Barta's bound for the XXZ model on a Möbius ladder with 8 rungs

For 16 spins 1/2, H = Σ (−SᵢˣSⱼˣ − SᵢʸSⱼʸ + 2 SᵢᶻSⱼᶻ) over 24 bonds: the path 1–2–…–16, 1–9, 1–16, 2–10, 3–11, 4–12, 5–13, 6–14, 7–15, 8–16. Bound the lowest energy E with total Sᶻ = 0, and the step from E to the lowest energy with Sᶻ = 1.

Bounds are rounded outwards (lower ones down, upper ones up) unless marked “about”, and the stars' minima are rounded down. Errors and the step's range come from the printed bounds.

Every exchange element is −1/2, though the graph has odd loops, so E ≥ min Hψ/ψ for any ψ > 0 on the 12,870 configurations with 8 spins down. If a counts antiparallel bonds, ψ = 1 has Hψ/ψ = 12 − 1.5a. As a is at most 22 and averages 24×2×8×8/(16×15) = 64/5, −21 ≤ E ≤ −7.200.

Take ψ = tᵃ with t = 1.45. Exchanging an antiparallel bond's spins adds −½t^(the change in a) to the diagonal energy. The worst configuration at each a:
a | configurations | down spins of the worst | Hψ/ψ
22 | 16 | {1,3,5,7,8,10,12,14} | −10 − ½(2 + 4t⁻² + 16t⁻⁴) ≥ −13.761
20 | 32 | {1,3,5,6,8,10,12,14} | −8 − ½(2t² + 6t⁻² + 12t⁻⁴) ≥ −12.887
18 | 464 | {1,3,5,6,7,8,10,12} | −6 − ½(2t⁴ + 2 + 4t⁻² + 10t⁻⁴) ≥ −13.503
16 | 1506 | {1,3,5,6,9,10,12,14} | −4 − ½(2t⁴ + 2t² + 6t⁻² + 6t⁻⁴) ≥ −12.629
14 | 3856 | {1,3…8,10} | −2 − ½(4t⁴ + 2 + 4t⁻² + 4t⁻⁴) ≥ −13.245
12 | 4344 | {1,2,5,6,9,10,12,14} | −½(4t⁴ + 2t² + 1 + 4t⁻² + t⁻⁴) ≥ −12.508
10 | 2064 | {1…8} | 2 − ½(6t⁴ + 4) ≥ −13.262
8 | 516 | {1,2,5,6,9,10,13,14} | 4 − ½(8t⁴) ≥ −13.683
6 | 64 | {1…5,9,10,11} | 6 − ½(2t⁴ + 4t²) ≥ −2.626
4 | 8 | {1,2,3,4,9,10,11,12} | 8 − ½(4t⁴) ≥ −0.842
So E ≥ −13.761. Raising t worsens the row a = 8, and lowering it a = 22. Numerically, those values of a hold <0.001% and 57% of the true state's weight.

For comparison, a star of d bonds with Sᶻ = m has its lowest level at −Δ/4 − ½√((d+1)²/4 + (Δ² − 1)m²) if |m| ≤ (d − 1)/2, where Δ = 2 is the zz coupling. Its polarized states, at Δd/4, lie higher. H is half the sum of the stars of 3 bonds around every site, with the minima −0.5 − ½√(2² + 3×1²), so E ≥ ½(−16×1.823) = −14.584.

The eigenvector certifies −12.89727 ≤ E ≤ −12.89726. Barta's and Rayleigh's bounds, each optimized, with parameters counted after symmetry and errors relative to that upper end:
  tᵃ (1 parameter): −13.752 (6.6%) and −12.505 (3.0%)
  a factor per bond (2 parameters): −13.747 (6.6%) and −12.511 (3.0%)
  + pairs at distance 2 (4 parameters): −13.404 (3.9%) and −12.665 (1.8%)
  + all pairs (7 parameters): −13.238 (2.6%) and −12.794 (0.80%)
Rayleigh's best t is about 1.761, and at its unrounded value Barta's bound is about −34.5.

With 7 spins down, such functions give [−12.205, −11.472]. So by them alone the step lies between −12.205 + 12.794 = 0.589 and −11.472 + 13.238 = 1.766. That sector's eigenvector certifies [−11.69511, −11.69510], and the two eigenvectors narrow the difference to [1.20215, 1.20217].